Delsarte–Yudin bounds for 4 axes on ℝP² with the double-Gaussian potential exp(−2.5r²) − 0.25 exp(−0.625r²)

N = 4 undirected axes in ℝ³ act as classical particles. Two at an angle θ have the distance r = sin θ. The energy E sums exp(−2.5r²) − 0.25 exp(−0.625r²) over all 6 pairs, and E₀ is its minimum. Particles may coincide.

Bounds, including those on the energy's second difference in N, are rounded outwards (lower ones down, upper ones up). Gaps and the slack on the trial come from the printed bounds.

Write exp(−2.5r²) − 0.25 exp(−0.625r²) as f(t), with t = cos²θ. The zonal polynomials of ℝP² are P₁ = (3t − 1)/2, P₂ = (35t² − 30t + 3)/8, P₃ = (231t³ − 315t² + 105t − 5)/16, P₄ = (6435t⁴ − 12012t³ + 6930t² − 1260t + 35)/128, P₅ = (46189t⁵ − 109395t⁴ + 90090t³ − 30030t² + 3465t − 63)/256, … By the addition theorem, each structure factor S_k = 1 + (1/2) Σ_pairs P_k(t) is a sum of squares. For h = Σ c_k P_k,
E = 8 c₀ − 2 h(1) + Σ_pairs (f − h) + 2 Σ_(k≥1) c_k S_k,
so E₀ ≥ 8 c₀ − 2 h(1) if h ≤ f and c₁, c₂, … ≥ 0. Numerically f = 0.0885 + 0.401 P₁ + 0.198 P₂ + 0.0516 P₃ + 0.00933 P₄ + 0.00130 P₅ + 0.000148 P₆ + (1.43×10⁻⁵) P₇ + (1.19×10⁻⁶) P₈ + … No coefficient with 1 ≤ k ≤ 20 is below −10⁻⁵.

Linear programs find h, and interval arithmetic proves h ≤ f. The dual optimum (uncertified) gives a particle w partners at each contact point t, and its first negative S_k shows the least degree worth trying next.
degree | t (w) with w ≥ 0.01 | f(t) | lower bound | next S_k ≤ −0.002 (k ≤ 30) | seconds
1 | 0.111 (3) | −0.035 | −0.21042200 | – | 0.05

The best of 300 descents has, numerically, the point group Oh and the same distances around every particle. Its pairs lie at t = 1/9 (×6), where f = −0.03507. Its S_k start 0, 1.0, 1.6, 0.18, 1.7, 0.69, 0.86, 1.5. Its verified energy gives −0.21042200 ≤ E₀ ≤ −0.21042199. Random positions average 0.5309, so the correlation energy (the amount that the upper bound saves) is 0.7413. Relative to the correlation energy, the gap is under 0.0001% at degree 1.

A short certificate is exactly
h = 0.00519 + 0.1208 P₁,
with h ≤ f proved on 9 subintervals. It has h(1) = 0.12599 against f(1) = 0.75, so E₀ ≥ −0.2104600. Its slack on the trial is 3.80×10⁻⁵. From unrounded values, the S_k supply under 0.1% of that. The table shares out the rest, assigning the trial's pairs to the nearest local minimum of f − h.
t | P₁ | f | h | pairs | share of slack
0.111 | −0.334 | −0.03509 | −0.03510 | 6 | over 99.9%

The same h gives E₀ ≥ 0.002595N² − 0.062995N for every N.
N | lower | upper
3 | −0.1657 | −0.1551
4 | −0.2104600 | −0.21042199
5 | −0.2501 | −0.2046
6 | −0.2846 | −0.2444
With the best bounds for 4, this puts E₀(5) − 2E₀(4) + E₀(3) between 0.005 and 0.062.